Positive kernels for the spin-3/2 chain with Heisenberg couplings 1/r⁴ and short-range Heisenberg bonds

Each site n ∈ ℤ has a spin Sₙ of length 3/2 (ħ = 1), and

H = Σₙ Σᵣ J(r) Sₙ·Sₙ₊ᵣ + Σₙ [−0.25 Sₙ·Sₙ₊₁],

with J(r) = 1/r⁴ for every r ≥ 1. Bound the ground-state energy per site, e, with no cut-off on the range.

Bounds are rounded outwards (lower ones down, upper ones up), and each term of a lower bound, such as the self-energy, is rounded down. Gaps and percentages come from the printed numbers.

For a block of ℓ adjacent spins with total spin T, let Q(ℓ) = T² ≥ 0. Summed over positions, it holds each pair at distance r < ℓ with weight 2(ℓ − r), and each Sₙ² with weight ℓ. Since J = 1, 1/16, 1/81, 1/256, 1/625, 1/1296, … is convex, the numbers a(ℓ) = [J(ℓ − 1) − 2J(ℓ) + J(ℓ + 1)]/2 are positive: a(4) ≈ 0.00307, a(5) ≈ 0.000739, a(6) ≈ 0.000237, a(7) ≈ 0.0000914, …. Per site, the sum of a(ℓ)Q(ℓ) over ℓ ≥ 4 is ½G(0) Sₙ² + Σᵣ G(r) Sₙ·Sₙ₊ᵣ, where G equals J for r ≥ 3 and continues inwards along a straight line, G(2) = 431/20736, G(1) = 101/3456 and G(0) = 781/20736. G is called a positive kernel because this operator is nonnegative. Odd blocks have half-integer spin and Q ≥ 3/4, so it is even at least (3/4)[a(5) + a(7) + …] ≥ 0.0006.

Taking that operator out of H leaves J − G = 3355/3456 at r = 1 and 865/20736 at r = 2, the short-range terms, and the self-energy −(781/41472) Sₙ² = −3905/55296. Apart from that constant, this is the sum of the translates of

K = (2491/6912) (S₁·S₂ + S₂·S₃) + (865/20736) S₁·S₃,

and so at least K's lowest level per site. The sectors of K begin at −45703/27648 ≈ −1.653 for total spin ½ (2 multiplets), −19063/9216 ≈ −2.0685 for 3/2 (4), −32279/27648 ≈ −1.167 for 5/2 (3), 865/9216 ≈ 0.094 for 7/2 (2) and 15811/9216 ≈ 1.716 for 9/2 (1). So e ≥ −2.0685 − 0.0707 + 0.0006 = −2.1386.

A matrix-product state of bond dimension 24, with blocks of over 49 spins bounded piecewise by Cauchy–Schwarz, gives e ≤ −2.020. It has ⟨Q(4)⟩ = 2.31, ⟨Q(5)⟩ = 3.52, ⟨Q(6)⟩ = 2.55, ⟨Q(7)⟩ = 3.48 and ⟨Q(12)⟩ = 2.89. Its Σ a(ℓ)[⟨Q(ℓ)⟩ − min Q(ℓ)] over 4 ≤ ℓ ≤ 49 is 0.0102, which is 9% of the gap from −2.020 down to −2.1386.

Using only blocks with ℓ ≥ 6 gives G(0), …, G(4) ≈ 0.00574, 0.00491, 0.00409, 0.00326, 0.00243, so J − G ≈ 0.9951, 0.0584, 0.0091, 0.0015. Sharing each remaining term unevenly among its copies on five spins gives

K = 0.12 S₁·S₂ + 0.26 S₂·S₃ + 0.2451 S₃·S₄ + 0.12 S₄·S₅ + 0.02 S₁·S₃ + 0.0384 S₂·S₄ + 0.0091 S₂·S₅ + 0.0015 S₁·S₅.

The lowest sectors of K begin at −1.962 for total spin ½, −2.0583 for 3/2, −1.827 for 5/2 and −1.505 for 7/2. So e ≥ −2.0583 − 0.0108 (self-energy) − 0.0003 (rounding of the couplings) = −2.0694, leaving out the odd blocks' gain of about 0.00009.

Below, couplings that fit in a cluster are bounded by minimizing over density matrices with equal left and right marginals. The longer ones are each set to their least value, −3.75 J(r), or absorbed in a kernel that equals J at those distances. It is the straight line, or an optimized one that may hold any squares of weighted sums of 25 adjacent spins and reweight the odd blocks. A gap is the distance to −2.020 as a fraction of |e| ≈ 2.020.

spins | ΣJ beyond the cluster | bond by bond | gap | straight line | gap | optimized | gap | its time
3 | 0.020 | −2.184 | 8.1% | −2.1385 | 5.9% | −2.136 | 5.7% | 0.1 s
4 | 0.0075 | −2.175 | 7.7% | −2.1385 | 5.9% | −2.136 | 5.7% | 0.2 s
5 | 0.0036 | −2.079 | 2.9% | −2.068 | 2.4% | −2.068 | 2.4% | 0.3 s
6 | 0.0020 | −2.077 | 2.8% | −2.068 | 2.4% | −2.068 | 2.4% | 4 s

Altogether −2.068 ≤ e ≤ −2.020. The lower bound comes from the table's optimized entry for five spins, by a separate certificate that is not printed. On six spins the optimized kernel leaves a gap of 0.048, 1.2 times smaller than the 0.057 from bounding far bonds one by one. The kernels there, and the uncertified means of Sₙ·Sₙ₊ᵣ, are:

r | J | straight-line G | optimized G | mean with the optimized G | in the trial state
0 | – | 0.00290 | 0.00660 | – | –
1 | 1.0 | 0.00255 | 0.00601 | −2.898 | −2.826
2 | 0.063 | 0.00219 | 0.00506 | 1.995 | 1.818
3 | 0.012 | 0.00184 | 0.00395 | −1.944 | −1.502
4 | 0.0039 | 0.00148 | 0.00281 | 1.995 | 1.237
5 | 0.0016 | 0.00113 | 0.00171 | −2.898 | −1.086